The order of the low levels of LiHe₂⁵⁺ (equilateral triangle, R = 2 bohr)

Two electrons move in the continuum around fixed nuclei: Li, He(1) and He(2) form an equilateral triangle of side R, where R = 2. In atomic units Ĥ = h₁ + h₂ + 1/r₁₂, with h = −∇²/2 − 3/r_Li − 2/r_He(1) − 2/r_He(2). Energies omit the nuclear repulsion, 4/2 + 2·6/2 = 8. The point group is C2v, with Li at (0, 0, 0.99), He(1) at (0, 1.00, −0.74) and He(2) at (0, −1.00, −0.74). Levels are numbered 1¹A₁, 2¹A₁, … in each sector. How much of their order can be proved?

Bounds are rounded outwards (lower ones down, upper ones up). Gaps come from the printed numbers.

The states of h below −1.15 are counted by the eigenvalues above 1 of its Birman–Schwinger kernel. Expanding that in 1950 Sturmians, with a bound on the rest, shows that eigenvalue number 29 is at most 0.981, so there are only 28: 12×a₁ + 7×b₂ + 6×b₁ + 3×a₂. Gaussian orbitals |i⟩ approximate those, and 2×b₁ + 3×a₁ + b₂ more allow for correlation. Bounds on their residuals prove h ≥ Σ eᵢ|i⟩⟨i| − 1.15(1 − P), where P projects on all 34. These are the main ones used below, with their radius about the centre of charge, their mean inverse distance from each kind of centre (which shows where they sit) and their e:

orbital | √⟨r²⟩ | ⟨1/r_Li⟩ | ⟨1/r_He(1)⟩ | e
1a₁ | 1.10 | 2.96 | 0.52 | −6.533
2a₁ | 1.29 | 0.65 | 1.21 | −4.745
1b₂ | 1.42 | 0.53 | 1.32 | −4.308
1b₁ | 1.57 | 0.76 | 0.57 | −3.081
3a₁ | 1.5 | 0.89 | 0.74 | −2.859
2b₂ | 1.7 | 0.85 | 0.59 | −2.824
4a₁ | 2.0 | 0.72 | 0.51 | −2.632
5a₁ | 2.0 | 0.57 | 0.64 | −2.396

Without repulsion a configuration has its bare energy, the sum of its e. A state with an electron outside P is only known to lie above −6.533 − 1.15 = −7.683, a ceiling on every bound from these orbitals. Bazley's projection restores part of the repulsion: by Cauchy–Schwarz, 1/r₁₂ is at least the operator that is (Q r₁₂ Q)⁻¹ on a set Q of configurations and 0 elsewhere, so that replacement lowers every level. Here Q holds all 1156 products, and the true Ĥ in the same space gives upper bounds (42 s). Each gap is relative to the level's distance below the one-electron ion at −6.527.

level | leading configuration (uncertified) | its bare energy | lower | upper | gap
1¹A₁ | (1a₁)² 89% | −6.533 − 6.533 = −13.066 | −11.562 | −11.406 | 3.2%
1³A₁ | 1a₁ 2a₁ over 99% | −6.533 − 4.745 = −11.278 | −10.729 | −10.713 | 0.38%
2¹A₁ | 1a₁ 2a₁ 89% | −6.533 − 4.745 = −11.278 | −10.637 | −10.579 | 1.4%
1³B₂ | 1a₁ 1b₂ over 99% | −6.533 − 4.308 = −10.841 | −10.324 | −10.305 | 0.50%
1¹B₂ | 1a₁ 1b₂ 99% | −6.533 − 4.308 = −10.841 | −10.314 | −10.293 | 0.56%
1³B₁ | 1a₁ 1b₁ 95% | −6.533 − 3.081 = −9.614 | −8.986 | −8.967 | 0.78%
1¹B₁ | 1a₁ 1b₁ 90% | −6.533 − 3.081 = −9.614 | −8.947 | −8.919 | 1.2%
3¹A₁ | (2a₁)² 86% | −4.745 − 4.745 = −9.490 | −8.754 | −8.713 | 1.9%
2³A₁ | 1a₁ 3a₁ 88% | −6.533 − 2.859 = −9.392 | −8.753 | −8.720 | 1.5%
2³B₂ | 1a₁ 2b₂ 95% | −6.533 − 2.824 = −9.357 | −8.677 | −8.640 | 1.8%
4¹A₁ | 1a₁ 3a₁ 42% | −6.533 − 2.859 = −9.392 | −8.661 | −8.592 | 3.3%
3³A₁ | 1a₁ 4a₁ 82% | −6.533 − 2.632 = −9.165 | −8.623 | −8.601 | 1.1%
2¹B₂ | 1a₁ 2b₂ 91% | −6.533 − 2.824 = −9.357 | −8.614 | −8.549 | 3.2%
5¹A₁ | 1a₁ 4a₁ 46% | −6.533 − 2.632 = −9.165 | −8.600 | −8.563 | 1.8%
3³B₂ | 2a₁ 1b₂ 98% | −4.745 − 4.308 = −9.053 | −8.530 | −8.511 | 0.96%
4³A₁ | 1a₁ 5a₁ 80% | −6.533 − 2.396 = −8.929 | −8.449 | −8.426 | 1.2%

The same calculation puts every other level at −8.423 or above, so exactly 8·1 + 8·3 = 32 states lie lower, counting each level's spin and spatial degeneracy. The proved order is 1¹A₁ < 1³A₁ < 2¹A₁ < {1³B₂, 1¹B₂} < 1³B₁ < 1¹B₁ < {3¹A₁, 2³A₁} < {2³B₂, 4¹A₁, 3³A₁, 2¹B₂, 5¹A₁} < 3³B₂ < 4³A₁, with chains of overlapping enclosures in braces. Within braces, 2³B₂ lies below 3³A₁ and 2¹B₂; 3³A₁ lies below 5¹A₁.

Separate Temple–Lehmann bounds with correlated Gaussians narrow 1¹A₁ to [−11.4185691, −11.4185302], 1³A₁ to [−10.7144973, −10.7144670], 2¹A₁ to [−10.58463, −10.58450] and 1³B₂ to [−10.3065530, −10.3065189].

Where one configuration makes up at least half of both a triplet and a singlet of the same symmetry, the best of these enclosures test Hund's rule. The means are those of the pure configuration in each spin:

configuration | levels | ⟨r₁₂⟩ | ⟨1/r₁₂⟩ | singlet − triplet | lower level
1a₁ 2a₁ | 1³A₁, 2¹A₁ | 1.94, 1.87 | 0.568, 0.666 | [0.1298370, 0.1299973] | triplet
1a₁ 1b₂ | 1³B₂, 1¹B₂ | 2.03, 2.00 | 0.535, 0.556 | [−0.0074811, 0.0135530] | undecided
1a₁ 1b₁ | 1³B₁, 1¹B₁ | 1.71, 1.62 | 0.691, 0.793 | [0.020, 0.067] | triplet
1a₁ 2b₂ | 2³B₂, 2¹B₂ | 1.61, 1.51 | 0.750, 0.892 | [0.026, 0.128] | triplet